Band minimum with Rashba spin–orbit coupling, in a hexagonal lattice with plane group p3

A spin-½ particle in the infinite plane has H = p² + 0.5 p₁σy − 0.5 p₂σx + V, where p₁ and p₂ are the components of −i∇ along ∇x and across it (on the side of ∇y), and

V = 0.3 C₁ − 0.2 C₂ + 0.2 C₃ − 0.2 C₄
C₁ = cos x + cos y + cos(x − y)
C₂ = cos(2x − y) + cos(x − 2y) + cos(x + y)
C₃ = sin(2x − y) − sin(x − 2y) − sin(x + y)
C₄ = sin 2x − sin 2y − sin(2x − 2y)

The coordinates are the phases bᵢ·r of the cell's reciprocal basis, so ∇² = ∂x² + ∂x∂y + ∂y², with energies in units of ħ²b₁²/2m. Reciprocal vectors G = (h, j) have integer entries, and |G|² = h² + hj + j². Bound its least energy E₁ over all Bloch vectors.

Bounds are rounded outwards (lower ones down, upper ones up), and squared distances are rounded up. Percentages come from the printed numbers.

Term by term V ≥ −(0.3×3 + 0.2×3 + 0.2×3 + 0.2×3) = −2.7, and subdividing the cell proves V ≥ v = −1.57. First bound E₀, the least energy of p² + V, whose eigenfunction is positive and so fully symmetric.

function | t = p² | mean square
f₁ = 1 | 0 | 1
f₂ = cos x + cos y + cos(x − y) | 1 | 3/2
f₃ = sin x − sin y − sin(x − y) | 1 | 3/2
f₄ = cos(2x − y) + cos(x − 2y) + cos(x + y) | 3 | 3/2
f₅ = sin(2x − y) − sin(x − 2y) − sin(x + y) | 3 | 3/2
f₆ = cos 2x + cos 2y + cos(2x − 2y) | 4 | 3/2
f₇ = sin 2x − sin 2y − sin(2x − 2y) | 4 | 3/2
f₈ = cos(3x − y) + cos(2x − 3y) + cos(x + 2y) | 7 | 3/2
f₉ = sin(3x − y) − sin(2x − 3y) − sin(x + 2y) | 7 | 3/2
f₁₀ = cos(3x − 2y) + cos(2x + y) + cos(x − 3y) | 7 | 3/2
f₁₁ = sin(3x − 2y) − sin(2x + y) − sin(x − 3y) | 7 | 3/2
f₁₂ = sin 3x − sin 3y − sin(3x − 3y) | 9 | 3/2

C₁f₁ = f₂
C₂f₁ = f₄
C₃f₁ = f₅
C₄f₁ = f₇
Vf₁ = 0.3 f₂ − 0.2 f₄ + 0.2 f₅ − 0.2 f₇
C₁f₂ = (3/2) f₁ + f₂ + f₄ + (1/2) f₆
C₂f₂ = f₂ + f₆ + (1/2) f₈ + (1/2) f₁₀
C₃f₂ = (1/2) f₉ + (1/2) f₁₁
C₄f₂ = (1/2) f₃ + (1/2) f₉ − (1/2) f₁₁ + (1/2) f₁₂
Vf₂ = 0.45 f₁ + 0.1 f₂ − 0.1 f₃ + 0.3 f₄ − 0.05 f₆ − 0.1 f₈ − 0.1 f₁₀ + 0.2 f₁₁ − 0.1 f₁₂

Orthogonal to f₁ and f₂, p² + V ≥ t + v ≥ 1 − 1.57 = −0.57. So E = −0.578 is a lower bound if the Schur complement of p² + V − E on f₁ and f₂ is nonnegative. Each other function lowers that by at most the product of its couplings over t + v − E, which leaves [[a, b], [b, c]], with
a = 0.578 − 0.12/2.008 − 0.06/3.008 ≥ 0.4982
c = 2.517 − 0.015/0.008 − 0.135/2.008 − 0.00375/3.008 − 0.09/6.008 − 0.015/8.008 ≥ 0.5566
|b| = |0.45 + 0.09/2.008| ≤ 0.4949
As a > 0 and ac ≥ b², E₀ ≥ −0.578. From above, f₁ + u f₂ has energy (0.9 u + 1.65 u²)/(1 + 1.5 u²), and u = −0.25 gives E₀ ≤ −0.111. More functions give −0.18497 ≤ E₀ ≤ −0.18496.

Without V the least energy is min [p² − 0.5 |p|] = −0.0625, so E₁ ≥ −1.6325. Multiplying the minimizing spinor plane wave by that eigenfunction gives E₁ ≤ E₀ − 0.0625 ≤ −0.2474. Completing squares, H = (p₁ + 0.25σy)² + (p₂ − 0.25σx)² − 0.125 + V. A gauge field, even a matrix one, can't bring the kinetic energy below that of the spinor's modulus, so this diamagnetic inequality gives E₁ ≥ E₀ − 0.125 ≥ −0.3100. Or give a share s of p² to the spin terms and the rest to V, and add the two parts' least energies. These rows include the best of s = 0.1, 0.2, …, 0.9:

s | spin part ≥ | lattice part ≥ | E₁ ≥
0.2 | −0.3125 | −0.2308 | −0.5433
0.4 | −0.1563 | −0.3096 | −0.4659
0.6 | −0.1042 | −0.4597 | −0.5639

V's symmetries, with the spin turned to match, and time reversal leave 1/6 of the zone, a triangle with corners Γ = (0, 0), K′ = (2/3, −1/3) and K = (1/3, 1/3). Keep 146 spinor waves, and use H ≥ p² − 0.5 |p| − 1.57 on the rest, with |p| ≥ |G| − max |k|, in a Schur complement at energy 0.4, to get a lower matrix. Cut the domain into cells, and let μ be the lower matrix's least eigenvalue at k, which is at most the lowest band there. For any point c, μ − |k − c|² is concave in k, so its least value at the corners bounds the whole cell. With rounded entries, eight triangles give E₁ ≥ −0.2842:

corners | μ there | c | squared distance to c | least difference
Γ, (1/6, −1/12), (1/6, 1/6) | −0.2175, −0.2540, −0.2633 | (0.17, 0.06) | 0.0427, 0.0211, 0.0111 | −0.2751
(1/6, −1/12), (1/3, −1/6), (1/6, 1/6) | −0.2540, −0.2633, −0.2633 | (0.25, 0) | 0.0209, 0.0209, 0.0209 | −0.2842
(1/6, 1/6), (1/4, 0), (1/3, 1/12) | −0.2633, −0.2629, −0.2531 | (0.21, 0.08) | 0.0057, 0.0048, 0.0157 | −0.2690
(1/6, 1/6), (1/3, 1/12), K | −0.2633, −0.2531, −0.2430 | (0.23, 0.23) | 0.0121, 0.0171, 0.0321 | −0.2754
(1/4, 0), (1/3, −1/6), (1/3, 1/12) | −0.2629, −0.2633, −0.2531 | (0.33, −0.06) | 0.0052, 0.0111, 0.0211 | −0.2744
(1/3, −1/6), (1/2, 0), (1/3, 1/12) | −0.2633, −0.2212, −0.2531 | (0.33, −0.06) | 0.0111, 0.0427, 0.0211 | −0.2744
(1/3, −1/6), K′, (1/2, 0) | −0.2633, −0.2430, −0.2212 | (0.46, −0.21) | 0.0125, 0.0325, 0.0541 | −0.2758
(1/3, 1/12), (1/2, 0), K | −0.2531, −0.2212, −0.2430 | (0.33, 0.19) | 0.0111, 0.0327, 0.0211 | −0.2642

Ritz's value at about (0.156, 0.148), found by the bisection below, gives E₁ ≤ −0.263604. The slack is the distance to the best upper bound, as a share of E₀ − E₁ ≈ 0.0786. Now bisect the worst cell repeatedly, each half keeping its parent's bound if that is better. Here the corner values and distances aren't rounded.

method | E₁ ≥ | slack | time
diamagnetic | −0.3100 | 59% | –
sharing, s = 0.4 | −0.4659 | 257% | –
one triangle | −0.3462 | 105% | 22 ms
eight triangles | −0.2842 | 26% | 0.2 s
30 triangles | −0.2657 | 2.7% | 0.9 s
120 triangles | −0.263626 | 0.028% | 3.7 s

So −0.263626 ≤ E₁ ≤ −0.263604. At Γ the band is at least −0.2175, so the minimum isn't there. The spin terms gain between 1.25 and 1.26 times what they do without V. At other couplings:

spin–orbit terms times | E₀ − E₁ | without V | a near-best k
0.5 | [0.0191, 0.0192] | 0.0156 | (0.15, −0.07)
1 | [0.0786, 0.0787] | 0.0625 | (0.16, 0.15)
1.5 | [0.2050, 0.2051] | 0.1406 | (0.33, 0.33)